The C7–N8 π bond order in 4-cyanopyridine from energy bounds alone

4-Cyanopyridine, C₆H₄N₂, is the planar ring N–CH–CH–C(CN)–CH–CH, numbered 1 to 6 in that order, with C7–N8 on C4. The ring atoms lie on a circle in the yz plane, with z pointing from its centre to N1 and numbers increasing from +z towards +y, and outside bonds are radial. Its bonds, and their symmetric copies, are N1–C2 = 1.33, C2–C3 = 1.40, C3–C4 = 1.41, C4–C7 = 1.44, C7–N8 = 1.16 and C–H = 1.09 Å. Ĥ is the Coulomb Hamiltonian of 8 π electrons (46 more are frozen) in 8 orbitals: π₁² π₂² π₃² π₄² of Hartree–Fock (RHF) in cc-pVDZ, and the 4 virtual π combinations closest to the STO-3G space. Its rounded integrals define a finite-basis problem, not the continuum one. Energies are in mEh, with totals counted from E(RHF) = −338.448 Eh. The Fock levels are π₁ −576 (18% each on C4 and N1), π₂ −507 (35% on C7), π₃ −393 (28% on C4), π₄ −372 (26% each on C3 and C5), π₅ 141 (25% on C4), π₆ 198 (26% each on C2 and C6), π₇ 332 (31% on C7) and π₈ 450 (23% on C4). Percentages are uncertified weights of orbitals on atoms and, below, of vectors in excitations i → a of the RHF determinant (only the largest are listed).

ψ is the lowest of 924 ¹A₁ states (in C₂v), and A is the C7–N8 π bond order, ½(u†v + v†u) summed over spin, for their atomic p_x orbitals u and v. Operators are projected on these states. Atomic orbitals are the valence STO-3G functions, projected on the active orbitals and Löwdin-orthogonalized. Enclose ⟨A⟩ in ψ from the concavity of the lowest energy of Ĥ + λA, using a sharp floor under the second level and these trial states, found anew at each λ in fixed orbitals: configuration interaction truncated by excitation rank. Bounds are rounded outwards. Widths are taken from the printed bounds; other table entries, intermediate steps and diagnostics use unrounded values.

As exceptions, the worked example's bounds on ⟨A⟩, its δ, each λ* and ratios quoted in the text come from the printed numbers. The Ritz bound U is rounded up, and Temple's L down.

Shell by shell, RHF gives 2×0.0542 (π₁) + 2×0.3375 (π₂) + 2×0.0880 (π₃) ≈ 0.959. A's spectrum lies between A₋ = −1 and A₊ = 1. With ψ as a trial state, the lowest ¹A₁ level of Ĥ + λ(A − 0.96) obeys E₀(λ) ≤ E₀(0) + λ(⟨A⟩ − 0.96). So ⟨A⟩ is enclosed by a Ritz bound U ≥ E₀(0) and Temple's L = E − σ²/(β − E) ≤ E₀(±λ), where E and σ are a trial state's mean energy and spread. β is the second level (at λ = 0, 16% π₃² → π₅²) rounded down, and is proved by an untimed Cholesky factorization after lifting the lowest state. λ is in mEh.

CISDT (299 functions) has U = −91.2. At λ = 200, L = −107.76 − 118.01²/(114 + 107.76) ≈ −170.6, so ⟨A⟩ ≥ 0.96 + (−170.6 + 91.2)/200 ≈ 0.56. At λ = −1000, L = −96.19 − 91.955²/(274 + 96.19) ≈ −119.1, so ⟨A⟩ ≤ 0.96 + (−91.2 + 119.1)/1000 ≈ 0.99.
λ | E | σ | β | L | ⟨A⟩
−2000 | −126.2 | 91.5 | 245 | −148.8 | ≤ 0.99
−1000 | −96.2 | 92.0 | 274 | −119.1 | ≤ 0.99
−500 | −86.8 | 94.3 | 281 | −111.0 | ≤ 1.00
−200 | −86.3 | 98.1 | 277 | −112.8 | ≤ 1.07
0 | −91.3 | 104 | 256 | −122.3 | –
50 | −93.8 | 106 | 234 | −128.2 | ≥ 0.22
100 | −97.2 | 109 | 198 | −137.5 | ≥ 0.49
200 | −107.8 | 118 | 114 | −170.6 | ≥ 0.56
500 | −257.5 | 202 | −157 | −664.5 | ≥ −0.19
1000 | −1114.3 | 234 | −820 | −1300.5 | ≥ −0.25

Summed over excited states, the uncertified curvature −E₀″(0) is χ = 2×0.0851²/397 (18% π₁ → π₅) + 2×0.184²/837 (13% π₂ π₃ → π₅ π₇) + 2×0.152²/847 (12% π₂² → π₅ π₇) + 2×0.0923²/1057 (6.6% π₂² → π₇²) + … ≈ 0.000308. If the uncertainty δ = U − L(0) = 31.1 and χ stayed constant, ±λ would give a width of 2δ/λ + χλ, which is least, 0.28, at λ* = √(62.2/0.000308) ≈ 450. At the two best λ, though, E − L is 63 and 23. Of the actual 0.43, rounding aside, about 65% comes from the errors of L, 25% from curvature and the rest from the error of U. Upper bounds E cannot replace L: doing so at λ = ±50 would claim [0.9090, 0.9217], and miss the true 0.9054.

For each trial space, trying round λ in a range set by λ*, the excitation gap and A's spread, and with the width in units of 0.0538, the distance from RHF's 0.9592 to the uncertified true 0.9054:
trial | dimension | ms each | δ | λ* | best λ tried | lower | upper | width
RHF | 1 | <0.1 | 310 | 1400 | 200, −2000 | A₋ | A₊ | 37
CISD | 87 | 0.4 | 34 | 470 | 200, −1000 | 0.53 | 1.00 | 8.7
CISDT | 299 | 2 | 31 | 450 | 200, −1000 | 0.56 | 0.99 | 8.0
CISDTQ | 625 | 14 | 1.7 | 110 | ±100 | 0.862 | 0.933 | 1.3
CISDTQ5 | 837 | 35 | 1.3 | 92 | ±100 | 0.868 | 0.930 | 1.2
CISDTQ56 | 913 | 49 | 0.014 | 9.5 | ±10 | 0.9023 | 0.9083 | 0.11

From CISDT to CISDTQ56, δ shrinks 2200-fold and the width 72-fold. The RHF value, 0.95921, is first excluded by CISDTQ, and CISDTQ56 proves that correlation in this space lowers ⟨A⟩ by 0.0509 to 0.0570. Of the uncertified shift, −0.0538, changes of occupation (chiefly π₂ −0.057, π₃ −0.087, π₄ −0.082, π₅ +0.096 and π₆ +0.081) supply −0.0559. The other 0.0021 is off-diagonal, A_pq times the density matrix, with its largest terms from π₃–π₇ (2×0.0665×0.0151 ≈ 0.0020), π₂–π₃ (2×0.185×0.00537 ≈ 0.0020) and π₇–π₈ (2×0.177×(−0.00367) ≈ −0.0013).